Weighted clusters for the spin-1/2 Heisenberg model on a four-coordinated hexagonal net, J = (0.5, 1)

Spins 1/2 sit on an infinite four-coordinated hexagonal net. Its 3D cell has six sites (A1 to A6), and A6(0,−1,−1) is A6 shifted by (0,−1,−1) cells. Each cell's twelve bonds form two symmetry classes:
class 1, J₁ = 0.5: A1–A3, A1–A6(0,−1,−1), A2–A4(−1,−1,0), A2–A5, A3–A5(1,0,0), A4–A6 (making chains)
class 2, J₂ = 1: A1–A2, A1–A2(0,0,−1), A3–A4, A3–A4(0,0,−1), A5–A6, A5–A6(0,0,−1) (making chains)
H = Σ J Sᵢ·Sⱼ counts each bond once, with ħ = 1. Bound the ground-state energy per site, e.

Bounds are rounded outwards (lower ones down, upper ones up). Unless stated otherwise, gaps and percentages come from the printed numbers.

Let c₁, c₂ be the means of ⟨S·S⟩ over each class. Then e = 0.5 c₁ + c₂. Adding angular momenta shows c₁ + 2c₂ ≥ −5/4 on a three-arm star (A1, A2, A3, A2(0,0,−1)). Multiplying by 0.5 gives e ≥ −0.6250.

Any state bounds e from above. These repeat a unit along the given cell vectors, perhaps with commuting or disjoint gates on top, so that interval arithmetic can evaluate them on the infinite lattice.
optimized unit | repeated by | e ≤
six unentangled spins | (1,0,0) (0,1,0) (0,0,1) | −0.375 + 10⁻⁶
six spins with 12 commuting gates exp(−iθSᶻSᶻ), one a bond, in local axes | (1,0,0) (0,1,0) (0,0,1) | −0.4973
one 16-site and one 8-site cluster | (1,0,0) (0,1,0) (0,0,4) | −0.4800
one 16-site and one 8-site cluster joined by three 4-site and one 3-site gate | (1,1,−2) (1,0,1) (0,1,1) | −0.4950

For Anderson's cluster bound, spread one cell's total couplings, 3 for c₁ and 6 for c₂, over the matching terms in a cluster, to make an operator W. Averaged over its symmetry copies, ⟨W⟩ = 6e in the ground state, so e ≥ λ/6 for its lowest eigenvalue λ. The weights can be tuned, and other terms added with weights that cancel over equivalent places, since neither changes that average. These are five of 46 clusters tried with tuned weights, each the best trade-off of bound and simplicity in its size range, except IV, picked as a weaker contrast:
I, A1 with its four neighbours: A1, A2, A2(0,0,−1), A3, A6(0,−1,−1)
II, A1 with its four neighbours and two further sites: A1, A2, A2(0,0,−1), A3, A6(0,−1,−1), A1(0,0,1), A1(0,0,−1)
III, A1 with its four neighbours and six further sites: A1, A2, A2(0,0,−1), A3, A6(0,−1,−1), A5, A4(−1,−1,−1), A1(0,0,1), A1(0,0,−1), A5(0,0,−1), A4(−1,−1,0)
IV, a class-1 bond with its six neighbours and four further sites: A1, A3, A2, A4(0,0,−1), A4, A2(0,0,−1), A5(1,0,0), A6(0,−1,−1), A1(0,0,1), A3(0,0,−1), A1(0,0,−1), A3(0,0,1)
V, A1 with its four neighbours and eight further sites: A1, A2, A2(0,0,−1), A3, A6(0,−1,−1), A5, A4(−1,−1,−1), A4(0,0,−1), A5(0,−1,0), A1(0,0,1), A1(0,0,−1), A4, A5(0,−1,−1)

The table has certified lower bounds on e, with the number of free weights in brackets. The gap is from a row's best bound to the best trial state's energy, relative to that energy's magnitude, 0.4973.
cluster | sites | bonds by class | equal weights | tuned weights | added pair terms | added four-site terms | gap | seconds
I | 5 | 2+2 | −0.5877 | none free | none free | none free | 18% | <0.1
II | 7 | 2+4 | −0.6762 | −0.5809 (1) | −0.5805 (2) | none free | 17% | <0.1
III | 11 | 6+4 | −0.5850 | −0.5622 (3) | −0.5508 (13) | −0.5504 (109) | 11% | 21
IV | 12 | 5+8 | −0.6276 | −0.5665 (5) | −0.5516 (14) | not run | 11% | 0.7
V | 13 | 4+8 | −0.6002 | −0.5571 (4) | −0.5443 (18) | not run | 9.5% | 2
On V, tuned weights close 42% of the gap from −0.6002 and added pair terms 12%. The 11 sites of III beat the 12 of IV by 0.0012.

Number the sites of V from 1 to 13. Each row's terms share its weight evenly.
for | terms | equal weight | mean in a ground state of that W | tuned weight
c₁ | 1–4, 1–5 | 1.5 | −0.279 | 2.4
c₁ | 2–6, 3–7 | 1.5 | −0.461 | 0.6
c₂ | 1–2, 1–3 | 1.5 | −0.279 | 3.8
c₂ | 2–10, 3–11 | 1.5 | −0.461 | 1
c₂ | 4–8, 5–9 | 1.5 | −0.461 | 0.6
c₂ | 4–12, 5–13 | 1.5 | −0.461 | 0.6
Equal weights let c₂ be −0.461 on 4–8 but −0.279 on the equivalent 1–2. Tuning gives these two terms the weights 0.30 and 1.9, and both means become −0.416 in a mixture of the tuned W's lowest states. For total Sᶻ = 1/2, 3/2, 5/2, 7/2, 9/2, W's lowest levels are −3.3427, −3.3427, −3.3427, −2.8872, −2.3671, and no other sector goes below the least of them. With these rounded weights, interval Cholesky factorization proves W ≥ −3.3427, so e ≥ −0.5572. The table's −0.5571 comes from a separate certificate, with the weights tuned to seven decimals.

That optimum still tells apart operators that the lattice makes equivalent. Added terms equalize the sets (a), (b) and (c) in turn, each the best of up to four tried, using ten of the 14 further free weights.
set | added terms | mean just before its turn | weight
(a) | S·S on 1–12, 1–13 | 0.172 | −1.21
(a) | S·S on 2–5, 3–4 | 0.196 | 0.78
(a) | S·S on 6–8, 7–9 | 0.227 | 0.04
(a) | S·S on 6–10, 7–11 | 0.240 | 0.39
(a) | S·S on 8–11, 9–10 | 0.216 | 0
(b) | S·S on 1–6, 1–7 | 0.170 | −1
(b) | S·S on 1–8, 1–9 | 0.170 | −0.44
(b) | S·S on 2–4, 3–5 | 0.197 | 0.87
(b) | S·S on 6–12, 7–13 | 0.209 | 0.2
(b) | S·S on 10–12, 11–13 | 0.218 | 0.37
(c) | S·S on 1–10, 1–11 | 0.199 | −1.56
(c) | S·S on 2–3 | 0.219 | 1.24
(c) | S·S on 8–12, 9–13 | 0.248 | 0.32
The six earlier weights are now 2.83, 0.17, 5.04, 0.25, 0.39, 0.32. With this rounding, W ≥ −3.2660, so e ≥ −0.5444, a gain of 0.0128. With unrounded weights, the three steps bring 39%, 32% and 29% of the gain. The table's −0.5443 comes from a separate certificate, with all 18 free weights tuned to seven decimals.

The best lower bound is the table's entry for V with added pair terms, whose certificate isn't printed. So −0.5443 ≤ e ≤ −0.4973, which is 0.1223 to 0.1693 below the unentangled state's −0.375. Quantum Monte Carlo on 768 sites at temperature 1/40 gives an uncertified −0.5133 ± 0.0001, 66% of the way from the lower bound to the upper.
uncertified mean | optimum of cluster V | best trial state | difference × coefficient in e
c₁ | −0.2626 | −0.2406 | 0.0110
c₂ | −0.4129 | −0.3771 | 0.0358
The last column adds up to 0.0468, which differs from cluster V's gap of 0.0470 owing to rounding.

Retuning cluster V, without added terms, at other values of J₁ gives these bounds, beside its uncertified means:
J₁ | e ≥ | c₁ | c₂
−0.1 | −0.4759 | 0.10 | −0.47
0.1 | −0.4768 | −0.12 | −0.47
0.3 | −0.5085 | −0.20 | −0.45
0.7 | −0.6201 | −0.34 | −0.38
0.9 | −0.6932 | −0.38 | −0.35
1.3 | −0.8571 | −0.43 | −0.30
Used as a trial state at another J₁, the original ground state has energy e + (c₁)(J₁ − 0.5), which can't be below that row's bound. Since e ≤ −0.4973, J₁ = 1.3 gives c₁ ≥ (−0.8571 + 0.4973)/0.8 ≥ −0.450 and J₁ = 0.1 gives c₁ ≤ (−0.4768 + 0.4973)/(−0.4) ≤ −0.051.